A ladder of bounds on the lowest ¹A′, ³A′ and ³A″ levels of BLiH⁷⁺ (isosceles triangle with apex angle 90°, R = 0.8 bohr)

Two electrons move in the continuum around fixed nuclei: B and Li are each a distance R from H, at an angle of 90°, where R = 0.8. In atomic units Ĥ = h₁ + h₂ + 1/r₁₂, with h = −∇²/2 − 5/r_B − 1/r_H − 3/r_Li. Energies omit the nuclear repulsion, 3/0.8 + 5/0.8 + 15/1.1314 ≈ 23.258. The point group is Cs, with B at (0.44, 0, 0), H at (−0.20, −0.48, 0) and Li at (−0.68, 0.16, 0). In each of the sectors ¹A′ (totally symmetric), ³A′ and ³A″ (transforming like z), the levels are E₀ ≤ E₁ ≤ …, with each multiplet counted once. Enclose E₀.

Bounds are rounded outwards (lower ones and ρ down, upper ones up). Percentage gaps come from the printed numbers.

The simplest bound unites the centres. With the hydrogen-like g_A = −∇²/2 − 9/r_A, h = (5/9)g_B + (1/9)g_H + (1/3)g_Li, so dropping the repulsion and filling each g's shells gives at least −81 for singlets (1s²) and −50.625 for triplets (1s 2s). The states of h below −1.97 are counted by the eigenvalues above 1 of its Birman–Schwinger kernel. Expanding that in 1950 Sturmians, with a bound on the rest, shows that eigenvalue number 30 is at most 0.972, so there are only 29: 19×a′ + 10×a″. Gaussian orbitals |i⟩ approximate those, and 4×a′ + 2×a″ more allow for correlation. Bounds on their residuals prove h ≥ Σ eᵢ|i⟩⟨i| − 1.97(1 − P), where P projects on all 35. These are the main ones used below, with their radius about the centre of charge, their mean inverse distance from each kind of centre (which shows where they sit) and their e:

orbital | √⟨r²⟩ | ⟨1/r_B⟩ | ⟨1/r_H⟩ | ⟨1/r_Li⟩ | e
1a′ | 0.543 | 4.96 | 1.29 | 0.91 | −16.484
2a′ | 0.762 | 1.16 | 1.48 | 2.91 | −10.340
3a′ | 0.886 | 1.34 | 1.82 | 1.16 | −7.120
1a″ | 0.941 | 1.35 | 1.10 | 0.95 | −6.621
4a′ | 0.97 | 1.41 | 1.09 | 1.47 | −5.872
5a′ | 1.3 | 1.38 | 0.80 | 0.68 | −5.668
2a″ | 1.3 | 0.93 | 0.86 | 1.00 | −4.469
3a″ | 1.5 | 0.78 | 0.82 | 0.71 | −3.840
4a″ | 2.0 | 0.70 | 0.63 | 0.57 | −3.384

¹A′ has 23·24/2 (a′⊗a′) + 12·13/2 (a″⊗a″) = 354 configurations. ³A′ has 23·22/2 (a′⊗a′) + 12·11/2 (a″⊗a″) = 319 configurations. ³A″ has 23·12 (a′⊗a″) = 276 configurations. Without repulsion a configuration has its bare energy, the sum of its e. A state with an electron outside P is only known to lie above −16.484 − 1.97 = −18.454, a ceiling on every bound from these orbitals. Bazley's projection restores part of the repulsion: by Cauchy–Schwarz, 1/r₁₂ is at least the operator that is (Q r₁₂ Q)⁻¹ on a set Q of configurations and 0 elsewhere, so that replacement lowers every level.

Alone in Q, a configuration is lifted by 1/⟨r₁₂⟩, which is less than its true ⟨1/r₁₂⟩, while the others stay at their bare energies. The lowest few are:

sector | configuration | bare | ⟨r₁₂⟩ | bare + 1/⟨r₁₂⟩ | ⟨1/r₁₂⟩
¹A′ | (1a′)² | −16.484 − 16.484 = −32.968 | 0.4442 | −30.72 | 3.09
¹A′ | 1a′ 2a′ | −16.484 − 10.340 = −26.824 | 1.058 | −25.88 | 1.19
¹A′ | 1a′ 3a′ | −16.484 − 7.120 = −23.604 | 0.9293 | −22.53 | 1.40
¹A′ | 1a′ 4a′ | −16.484 − 5.872 = −22.356 | 0.9952 | −21.35 | 1.44
³A′ | 1a′ 2a′ | −16.484 − 10.340 = −26.824 | 1.101 | −25.92 | 1.01
³A′ | 1a′ 3a′ | −16.484 − 7.120 = −23.604 | 0.9880 | −22.59 | 1.19
³A′ | 1a′ 4a′ | −16.484 − 5.872 = −22.356 | 1.049 | −21.40 | 1.19
³A′ | 1a′ 5a′ | −16.484 − 5.668 = −22.152 | 1.104 | −21.25 | 1.07
³A″ | 1a′ 1a″ | −16.484 − 6.621 = −23.105 | 0.9814 | −22.09 | 1.21
³A″ | 1a′ 2a″ | −16.484 − 4.469 = −20.953 | 1.379 | −20.23 | 0.879
³A″ | 1a′ 3a″ | −16.484 − 3.840 = −20.324 | 1.489 | −19.65 | 0.775
³A″ | 1a′ 4a″ | −16.484 − 3.384 = −19.868 | 1.864 | −19.33 | 0.667

With Q made of all configurations of the lowest orbitals (21 s in all), each sector's first two levels are bounded as follows:

orbitals | size of Q in ¹A′ | E₀ ≥ | E₁ ≥ | size of Q in ³A′ | E₀ ≥ | E₁ ≥ | size of Q in ³A″ | E₀ ≥ | E₁ ≥
1 | 1 | −30.717 | −26.824 | 0 | −26.824 | −23.604 | 0 | −23.105 | −20.953
2 | 3 | −30.681 | −25.843 | 1 | −25.917 | −23.604 | 0 | −23.105 | −20.953
3 | 6 | −30.671 | −25.836 | 3 | −25.913 | −22.586 | 0 | −23.105 | −20.953
4 | 7 | −30.667 | −25.836 | 3 | −25.913 | −22.586 | 3 | −22.086 | −20.953
6 | 16 | −30.601 | −25.792 | 10 | −25.881 | −22.578 | 5 | −22.078 | −20.953
9 | 31 | −30.589 | −25.779 | 22 | −25.871 | −22.560 | 14 | −22.059 | −20.324
13 | 55 | −30.586 | −25.778 | 42 | −25.871 | −22.537 | 36 | −22.032 | −20.196
29 | 245 | −30.561 | −25.765 | 216 | −25.863 | −22.524 | 190 | −22.018 | −20.164
32 | 308 | −30.383 | −25.734 | 276 | −25.848 | −22.507 | 220 | −22.013 | −20.163
35 | 354 | −30.338 | −25.729 | 319 | −25.846 | −22.480 | 276 | −21.973 | −20.127

For a normalized ψ of K symmetrized correlated Gaussians, λ = ⟨Ĥ⟩ is an upper bound and r = (Ĥ − λ)ψ is the residual. If λ < ρ ≤ E₁, then (Ĥ − E₀)(Ĥ − ρ) ≥ 0, which gives Temple's E₀ ≥ λ − ‖r‖²/(ρ − λ). Even with half its kinetic energy, h is certified to stay above −32. So with T the electrons' kinetic energy and any s > 0, Ĥ + c ≥ (T + s)/2 for c = 64 + s/2. Dividing the product by Ĥ + c discounts the residual's short wavelengths, and gives the weighted bound E₀ ≥ λ − μ(ρ + c)/(ρ − λ) for a certified μ ≥ 2⟨r|(T + s)⁻¹|r⟩. Both norms are rounded up far enough to cover the rounding of λ.

¹A′ has ρ = −25.729, s = 20 and c = 74:

K | λ | ‖r‖² | μ | Temple's bound | weighted bound | seconds
4 | −29.821 | 207 | 0.325 | −80.5 | −33.655 | 0.05
8 | −29.955 | 106 | 0.0850 | −55.1 | −30.926 | 0.1
16 | −29.992 | 68.2 | 0.0231 | −46.0 | −30.254 | 0.2
32 | −30.0015 | 30.5 | 0.00298 | −37.15 | −30.0352 | 0.6
64 | −30.00271 | 10.4 | 0.000302 | −32.44 | −30.00613 | 1.7
128 | −30.002837 | 3.91 | 3.01×10⁻⁵ | −30.918 | −30.003177 | 5.6
256 | −30.0028465 | 2.46 | 4.37×10⁻⁶ | −30.579 | −30.0028959 | 24

In the last row ρ − λ = 4.2738465, so the weighted bound subtracts 4.37×10⁻⁶·48.271/4.2738465 ≤ 0.0000494.

³A′ has ρ = −22.48, s = 20 and c = 74:

K | λ | ‖r‖² | μ | Temple's bound | weighted bound | seconds
4 | −25.516 | 151 | 0.425 | −75.3 | −32.729 | 0.05
8 | −25.692 | 95.3 | 0.123 | −55.4 | −27.665 | 0.2
16 | −25.771 | 59.7 | 0.0415 | −44.0 | −26.421 | 0.3
32 | −25.789 | 28.3 | 0.00757 | −34.35 | −25.907 | 0.7
64 | −25.7925 | 12.9 | 0.000908 | −29.69 | −25.8067 | 1.8
128 | −25.79294 | 6.02 | 0.000103 | −27.62 | −25.79455 | 6.5
256 | −25.792984 | 2.38 | 1.38×10⁻⁵ | −26.512 | −25.793199 | 27

In the last row ρ − λ = 3.312984, so the weighted bound subtracts 1.38×10⁻⁵·51.52/3.312984 ≤ 0.000215.

³A″ has ρ = −20.127, s = 20 and c = 74:

K | λ | ‖r‖² | μ | Temple's bound | weighted bound | seconds
4 | −21.734 | 126 | 0.248 | −100.2 | −30.048 | 0.09
8 | −21.869 | 62.1 | 0.0719 | −57.6 | −24.093 | 0.2
16 | −21.909 | 46.3 | 0.0228 | −47.9 | −22.599 | 0.5
32 | −21.920 | 21.4 | 0.00428 | −33.9 | −22.049 | 1.1
64 | −21.9222 | 9.76 | 0.000796 | −27.36 | −21.9461 | 4.0
128 | −21.92253 | 5.10 | 0.000201 | −24.77 | −21.92857 | 12
256 | −21.92259 | 4.19 | 5.44×10⁻⁵ | −24.26 | −21.92423 | 40

In the last row ρ − λ = 1.79559, so the weighted bound subtracts 5.44×10⁻⁵·53.873/1.79559 ≤ 0.00164.

Here are the lower bounds together. In brackets is each one's gap to the best upper bound, relative to the ionization energy (the ion's ground energy, from a separate trial function, less this level's upper bound: −16.459 + 30.002 = 13.543 for ¹A′, −16.459 + 25.792 = 9.333 for ³A′, −16.459 + 21.922 = 5.463 for ³A″).

method | ¹A′ | ³A′ | ³A″
united centres | −81 (377%) | −50.625 (266%) | −50.625 (525%)
bare | −32.968 (22%) | −26.824 (11%) | −23.105 (22%)
Bazley, one configuration | −30.717 (5.3%) | −25.917 (1.3%) | −22.087 (3.0%)
Bazley, 35 orbitals | −30.338 (2.5%) | −25.846 (0.57%) | −21.973 (0.92%)
Temple | −30.579 (4.3%) | −26.512 (7.7%) | −24.26 (43%)
weighted | −30.0028959 (0.00036%) | −25.793199 (0.0023%) | −21.92423 (0.030%)
E₀ ∈ | [−30.0028959, −30.0028465] | [−25.793199, −25.792984] | [−21.92423, −21.92259]

³A′ − ¹A′ is in [4.2096475, 4.2099119], and the first row whose bound on ³A′ proves that order is "bare". ³A″ − ¹A′ is in [8.0786165, 8.0803059], and the first row whose bound on ³A″ proves that order is "bare". Adding at least 23.258 for the centres puts ¹A′ above −6.745, at least 15.227 above separated ground-state B³⁺ + Li³⁺ + H⁺ (at most −(5 − 5/16)² ≤ −21.972, by a screened 1s² trial function). Adding at least 23.258 for the centres puts ³A′ above −2.536, at least 14.464 above separated ground-state B⁴⁺ + Li²⁺ + H⁺ (−25/2 − 9/2 = −17). The lowest triplet is ³A′, as the same methods give ³A″ ≥ −21.92423. The last trial functions have these means, which are not bounds (Σ runs over the electrons, and equivalent centres are averaged):

state | kinetic energy | r₁₂ | 1/r₁₂ | Σ1/r_B | Σ1/r_H | Σ1/r_Li
¹A′ | 21.511 | 0.499 | 2.744 | 9.201 | 2.625 | 1.876
³A′ | 17.875 | 1.13 | 0.977 | 6.054 | 2.722 | 3.885
³A″ | 15.564 | 1.08 | 1.101 | 6.117 | 2.360 | 1.882